Casimir inequalities for a spin-(½, ½, 1, ½, 1) Heisenberg strip with five sites, one pentagon and one pendant spin per cell

Each cell n ∈ ℤ has spins aₙ, bₙ, cₙ, dₙ and fₙ of lengths ½, ½, 1, ½ and 1 (ħ = 1), and

H = Σₙ [aₙ·bₙ + aₙ·cₙ + cₙ·aₙ₊₁ + bₙ·dₙ + dₙ·fₙ + dₙ·aₙ₊₁].

Bound the ground-state energy per cell, e, in exact rationals by adding angular momenta.

Bounds and percentage ranges are rounded outwards (lower ends down, upper ends up), but a fraction's decimal after ≈ is rounded to the nearest. The gap and percentages come from the printed bounds.

Averaged over n, let x = ⟨aₙ·bₙ⟩, y = ⟨aₙ·cₙ⟩, z = ⟨cₙ·aₙ₊₁⟩, u = ⟨bₙ·dₙ⟩, v = ⟨dₙ·fₙ⟩ and w = ⟨dₙ·aₙ₊₁⟩, so that e = x + y + z + u + v + w. A block here is two groups of spins, with one coupling inside each and one between them. The pairs in a group of total length A add up to [A(A + 1) − Σs(s + 1)]/2, and groups of lengths A ≥ B have a scalar product in [−B(A + 1), AB]. A block's lowest level is a linear inequality on the means, and a linear program combines these.

Single bonds give x ≥ −3/4, y ≥ −1, z ≥ −1, u ≥ −3/4, v ≥ −1 and w ≥ −3/4, so e ≥ −3/4 − 1 − 1 − 3/4 − 1 − 3/4 = −21/4 = −5.25.

Blocks of three spins:
- a₂·(c₁ + b₂) ≥ −½×(3/2 + 1), so x + z ≥ −5/4 (the last optimum had −7/4).
- a₂·(d₁ + c₂) ≥ −½×(3/2 + 1), so y + w ≥ −5/4 (was −7/4).
- d₁·(b₁ + f₁) ≥ −½×(3/2 + 1), so u + v ≥ −5/4 (was −7/4).
Then e = (x + z) + (y + w) + (u + v) ≥ −5/4 − 5/4 − 5/4 = −15/4 = −3.75. An optimal point is x = −1/2, y = −3/4, z = −3/4, u = −1/2, v = −3/4, w = −1/2.

Blocks of four spins:
- a₂·(c₁ + b₂ + c₂) ≥ −½×(5/2 + 1), so x + y + z ≥ −7/4 (was −2).
- d₁·(b₁ + f₁ + a₂) ≥ −½×(2 + 1), so u + v + w ≥ −3/2 (was −7/4).
Then e = (x + y + z) + (u + v + w) ≥ −7/4 − 3/2 = −13/4 = −3.25. An optimal point is x = −1/4, y = −1, z = −1/2, u = −3/4, v = −1/2, w = −1/4. Such blocks of five or six gain nothing in x, y, z, u, v and w alone.

All two-group blocks of up to six among seven consecutive spins (ordered a₁, b₁, c₁, d₁, f₁, a₂, …), with 30 unknowns, give e ≥ −3.0949 from 21 inequalities, a separate certificate that is not printed.

From above, take products of blocks in which two groups at full length are coupled to their least total spin. The projection theorem gives the moments, and a bond between blocks has their product. Periods of 1 and 2 cells were searched.
- Single spins, repeated every cell: point a₁, b₁, f₁ up and c₁, d₁ down. Then x = 1/4, y = −1/2, z = −1/2, u = −1/4, v = −1/2 and w = −1/4, so e ≤ −7/4 = −1.75.
- Pairs, repeated every cell: couple f₁ with d₁ to total spin ½, pointing up, so that ⟨d₁·f₁⟩ = −1, ⟨fᶻ₁⟩ = 2/3 and ⟨dᶻ₁⟩ = −1/6; point a₁ up and b₁, c₁ down. Then x = −1/4, y = −1/2, z = −1/2, u = 1/12, v = −1 and w = −1/12, so e ≤ −9/4 = −2.25.
- Up to five spins, repeated every two cells: couple b₁ + f₁ (spin 3/2) with d₁ to total spin 1, pointing down, so that ⟨b₁·d₁⟩ = −5/12, ⟨d₁·f₁⟩ = −5/6, ⟨bᶻ₁⟩ = −5/12, ⟨fᶻ₁⟩ = −5/6 and ⟨dᶻ₁⟩ = 1/4; couple c₁ + b₂ + c₂ (spin 5/2) with a₂ to total spin 2, pointing down, so that, for example, ⟨a₂·b₂⟩ = −7/20, ⟨c₁·a₂⟩ = −7/10, ⟨bᶻ₂⟩ = −7/15, ⟨cᶻ₁⟩ = −14/15 and ⟨aᶻ₂⟩ = 1/3; couple f₂ with d₂ to total spin ½, pointing up, so that ⟨d₂·f₂⟩ = −1, ⟨fᶻ₂⟩ = 2/3 and ⟨dᶻ₂⟩ = −1/6; point a₁ up. Then x = (−5/24 − 7/20)/2 = −67/240, y = (−7/15 − 7/10)/2 = −7/12, z = (−7/10 − 7/15)/2 = −7/12, u = (−5/12 + 7/90)/2 = −61/360, v = (−5/6 − 1)/2 = −11/12 and w = (1/12 − 1/12)/2 = 0, so e ≤ −1823/720 ≈ −2.5319.

Numerically, locally translation-invariant density matrices on 9 spins certify e ≥ −2.920 (0.9 s for the best cluster tried), and a matrix-product state of bond dimension 32 certifies e ≤ −2.886 (7 s). The gap between the rational bounds −3.0949 (from all two-group blocks) and −1823/720 is 0.563, about 20% of |e| ≈ 2.886. By the numerical bounds, the rational lower bound's own error is 31 to 38% of that gap.

The matrix-product state has x = −0.277, y = −0.666, z = −0.666, u = −0.287, v = −0.890 and w = −0.101 (uncertified). Its excess over −13/4 is the sum of each inequality's slack times its multiplier:

inequality | slack | multiplier | product
x + y + z ≥ −7/4 | 0.141 | 1 | 0.141
u + v + w ≥ −3/2 | 0.222 | 1 | 0.222

These products, from the rounded means, add up to 0.363.

With coupling J on the w bonds, e = x + y + z + u + v + Jw. Keep to coupled pairs. Other blocks then matter too:
- a₂·(c₁ + d₁ + b₂ + c₂) ≥ −½×(3 + 1), so x + y + z + w ≥ −2.
- a₂·(c₁ + d₁) ≥ −½×(3/2 + 1), so z + w ≥ −5/4.
- a₂·(d₁ + b₂) ≥ −½×(1 + 1), so x + w ≥ −1.

J | optimal x, y, z, u, v, w | e ≥
0 to 2 | −3/4, −1/2, −1/2, −1/4, −1, −1/4 | −3 − (1/4)J
2 to 4 | −1/4, −1/2, −1/2, −1/4, −1/2, −3/4 | −2 − (3/4)J